First hole band in a continuum model of alternately twisted trilayer MoS₂ at 3.7°

Take a moiré period of 4.9 nm and a mass of 0.55 mₑ, rounded so that a wave p = (h, j), in reciprocal vectors 60° apart, costs 152|p|² = 152(h² + hj + j²) meV. Summing over g = (1, 0), (−1, 1), (0, −1), and with illustrative couplings, one valley's holes see −42 Σ cos(g·r + 90°) in layer 1, −84 Σ cos(g·r − 90°) in layer 2 and −42 Σ cos(g·r + 90°) in layer 3. Tunnelling out of layer 2 multiplies by −9 Σ exp(iq·r), over q = (−1/3, −1/3), (2/3, −1/3), (−1/3, 2/3). Bloch vector k has p = k + G + K in layers 1 and 3 and k + G − K in layer 2, with K = (1/3, 1/3). G is any reciprocal vector. With bands E₁(k) ≤ E₂(k) ≤ …, bound the first one's width W and the gap Δ = min E₂ − max E₁, and test whether the band is topological.

Bounds not marked as approximate are rounded outwards (lower ones down, upper ones up), scaled squared distances up and margins down. Percentages and bounds on W and Δ come from the printed numbers.

The potential is at least −218.3 and the tunnelling at most 38.2 in norm, so H ≥ 152|p|² − 256.5. Using that on the waves beyond a cutoff, in the Schur complement, gives a lower matrix to set against Ritz's. At Γ and ±K, combine each wave with its turns by 120°, which takes (1, 0) to (−1, 1), and by 240°, weighted by 1, ωᵐ and ω²ᵐ, with ω = exp(2πi/3). H conserves this rotation index m, and the waves with |p|² ≤ 1/3 give these small matrices:

k | m | layer: diagonal entry | size of coupling | lowest level ≤ | with more waves
Γ | 0 | 1: 152/3 − 42 cos 90° = 152/3; 2: 152/3 − 84 cos 90° = 152/3; 3: 152/3 − 42 cos 90° = 152/3 | 18, 18 | 25.22 | [17.92, 17.93]
Γ | 1 | 1: 152/3 − 42 cos 210° ≈ 87.04; 2: 152/3 − 84 cos 210° ≈ 123.41; 3: 152/3 − 42 cos 210° ≈ 87.04 | 9, 9 | 83.03 | [52.88, 52.89]
Γ | 2 | 1: 152/3 − 42 cos 330° ≈ 14.29; 2: 152/3 − 84 cos 330° ≈ −22.08; 3: 152/3 − 42 cos 330° ≈ 14.29 | 9, 9 | −26.09 | [−57.31, −57.30]
K | 0 | 1: 152/3 − 42 cos 90° = 152/3; 2: 0; 3: 152/3 − 42 cos 90° = 152/3 | 9√3, 9√3 | −8.24 | [−65.87, −65.86]
K | 1 | 1: 152/3 − 42 cos 330° ≈ 14.294; 3: 152/3 − 42 cos 330° ≈ 14.294 | 0 | 14.30 | [3.02, 3.03]
K | 2 | 1: 152/3 − 42 cos 210° ≈ 87.04; 3: 152/3 − 42 cos 210° ≈ 87.04 | 0 | 87.04 | [64.32, 64.33]
−K | 0 | 1: 0; 2: 152/3 − 84 cos 90° = 152/3; 3: 0 | 9√3, 9√3 | −8.24 | [−23.04, −23.03]
−K | 1 | 2: 152/3 − 84 cos 330° ≈ −22.079 | – | −22.07 | [−56.99, −56.98]
−K | 2 | 2: 152/3 − 84 cos 210° ≈ 123.413 | – | 123.42 | [64.46, 64.47]

In the whole zone |k| ≤ 1/√3, and one lower matrix serves for all levels below 5 if the omitted waves lie higher:

waves | omitted waves at least | upper − lower for E₁ and E₂ at the corners
36 | 152(√(13/3) − 1/√3)² − 256.5 ≈ 87 | up to about 24
63 | 152(√(19/3) − 1/√3)² − 256.5 ≈ 315 | up to about 0.80
108 | 152(√(31/3) − 1/√3)² − 256.5 ≈ 801 | up to about 0.012
162 | 152(√(49/3) − 1/√3)² − 256.5 ≈ 1568 | up to about 4.3×10⁻⁵

The rotations and a mirror with complex conjugation leave 1/6 of the zone, a triangle with corners Γ = (0, 0), K′ = (2/3, −1/3) and K = (1/3, 1/3) (K′ is equivalent to −K). Cut it into cells, and let μ ≤ E₁ be the lower matrix's least eigenvalue. For any point c, μ − 152|k − c|² is concave in k, so its least value at the corners bounds the whole cell. With rounded entries, four triangles give E₁ ≥ −72.26:

corners | μ there | c | 152 × squared distance to c | least difference
Γ, (1/3, −1/6), (1/6, 1/6) | −57.31, −58.31, −61.51 | (0.18, 0.04) | 6.27, 5.25, 2.21 | −63.72
(1/6, 1/6), (1/3, −1/6), K | −61.51, −58.31, −65.87 | (0.33, 0.13) | 3.35, 13.23, 6.39 | −72.26
(1/3, −1/6), (1/2, 0), K | −58.31, −61.46, −65.87 | (0.33, 0.13) | 13.23, 3.61, 6.39 | −72.26
(1/3, −1/6), K′, (1/2, 0) | −58.31, −56.99, −61.46 | (0.48, −0.11) | 5.03, 6.55, 2.24 | −63.70

From above, freeze each cell's lowest state at its centre. Its energy is convex in k, so the corners prove E₁ ≤ −46.86:

corners | frozen state's energy there
Γ, (1/3, −1/6), (1/6, 1/6) | −52.22, −54.10, −56.20
(1/6, 1/6), (1/3, −1/6), K | −60.48, −46.91, −58.46
(1/3, −1/6), (1/2, 0), K | −46.86, −60.44, −58.50
(1/3, −1/6), K′, (1/2, 0) | −54.04, −51.83, −56.14

E₂ is bounded from below like E₁, after adding to the lower matrix a large multiple of the projector on the centre's lowest state, which has rank one. Conversely, E₁ ≤ −65.8659 at K, E₁ ≥ −56.9861 at K′ and E₂ ≤ −23.0397 at K′, so Δ ≤ 33.9464 and W ≥ 8.8798. The slack is the distance to that, as a share of it. Now bisect the worst cell repeatedly, each half keeping its parent's bound if that is better. Here the corner values and distances aren't rounded.

triangles, at most | min E₁ ≥ | max E₁ ≤ | min E₂ ≥ | W ≤ | slack | time
4 | −71.97 | −46.86 | −23.42 | 25.11 | 183% | 0.8 s
16 | −65.92 | −55.56 | −23.04 | 10.36 | 17% | 3.1 s
64 | −65.8660 | −56.9792 | −23.0399 | 8.8868 | 0.079% | 8.5 s

So 8.8798 ≤ W ≤ 8.8868 and 33.9393 ≤ Δ ≤ 33.9464 meV. The band is isolated, with Δ/W ≥ 3.8, and has m = 2, 0 and 1 at Γ, K and −K. Up to sign, their sum is the Chern number modulo 3, so that is a multiple of 3, perhaps zero.

As the bias (half of which is added to layer 1, and half taken from the last layer) varies from its 0 meV, these are the lowest state's m and the least margin by which it lies below the next:

bias | Γ | K | −K
0 | 2, by 61 | 0, by 68 | 1, by 33
5 | 2, by 58 | 0, by 66 | 1, by 33
15 | 2, by 54 | 0, by 62 | 1, by 29
40 | 2, by 41 | 0, by 49 | 1, by 17
80 | 2, by 22 | 0, by 29 | 0, by 2.0

So bands 1 and 2 touch at −K between 40 and 80.